A ring of 12 squares around 1/3 of a flux quantum

A B C ·
D ○ E ·
F G H I
J K L ·

A flux f = 1/3 threads the hole ○, and the lettered unit squares are field-free, with Neumann walls. Bound the lowest eigenvalue λ₁ of the continuum magnetic Laplacian.

Bounds, including those on the difference between two levels, are rounded outwards (lower ones down, upper ones up). Gaps and that difference come from the printed bounds.

For an upper bound, let ψ have constant modulus, and let its phase change only across the strips from the hole to the outside: B, D and E of length 1; GK of length 2. They add like resistors, to Σ1/length = 7/2, so λ₁ ≤ (2π/3)²/(12×7/2) ≤ 0.105.

From below, split ψ into its means on the squares and a remainder, which costs at least π². That gives 1/λ₁ ≤ 1/a + 1/π², where a is the lowest level of the squares' graph Laplacian, with the phase 2π/3 on FG and JK. Less 0.0462, that matrix has these Gaussian pivots:

square | neighbours | diagonal | pivot
A | B D | 1.9538 | 1.954
B | A C | 1.9538 | 1.442
C | B E | 1.9538 | 1.260
D | A F | 1.9538 | 1.160
E | C H | 1.9538 | 1.092
F | D G J | 2.9538 | 2.038
G | F H K | 2.9538 | 2.463
H | E G I L | 3.9538 | 2.647
I | H | 0.9538 | 0.576
J | F K | 1.9538 | 1.346
K | G J L | 2.9538 | 1.323
L | H K | 1.9538 | 0.00052

All 12 are positive, so a > 0.0462 and λ₁ ≥ 0.0459. On Crouzeix–Raviart triangles of diameter h:

h | edges | Liu's bound | linear Ritz | gap/Ritz | time
1 | 82 | 0.0518 | 0.0678 | 24% | 10 ms
1/2 | 308 | 0.0555 | 0.0620 | 10% | 20 ms
1/4 | 1192 | 0.0572 | 0.0599 | 4.5% | 30 ms
1/8 | 4688 | 0.05800 | 0.05901 | 1.7% | 0.1 s

Given Liu's bound on a higher level, Lehmann–Goerisch with quartic elements encloses two.

f | graph bound | given | λ₁ | λ₂ | strips' bound
1/10 | 0.00445 | λ₃ ≥ 0.684 | 0.005658 to 0.005659 | 0.4295 to 0.4297 | π²/1050 ≤ 0.00940
1/5 | 0.0174 | λ₃ ≥ 0.751 | 0.02226 to 0.02227 | 0.3666 to 0.3667 | 2π²/525 ≤ 0.0376
3/10 | 0.0379 | λ₃ ≥ 0.823 | 0.04832 to 0.04833 | 0.3005 to 0.3006 | 3π²/350 ≤ 0.0846
1/3 | 0.0459 | λ₃ ≥ 0.845 | 0.05849 to 0.05850 | 0.2799 to 0.2800 | 2π²/189 ≤ 0.105
2/5 | 0.0621 | λ₃ ≥ 0.883 | 0.07905 to 0.07906 | 0.2440 to 0.2441 | 8π²/525 ≤ 0.151
9/20 | 0.0718 | λ₃ ≥ 0.903 | 0.09159 to 0.09161 | 0.2248 to 0.2249 | 27π²/1400 ≤ 0.191
1/2 | 0.0759 | λ₃ ≥ 0.91 | 0.09675 to 0.09676 | 0.2175 to 0.2176 | π²/42 ≤ 0.235

At f = 1/2 they avoid crossing by 0.120 to 0.121, and the lower quartic state has these probabilities, in percent and uncertified:

 0.9  0.3  2.2    ·
 4.3    ○  6.3    ·
 9.8 11.4 11.7 13.0
12.8 13.4 13.9    ·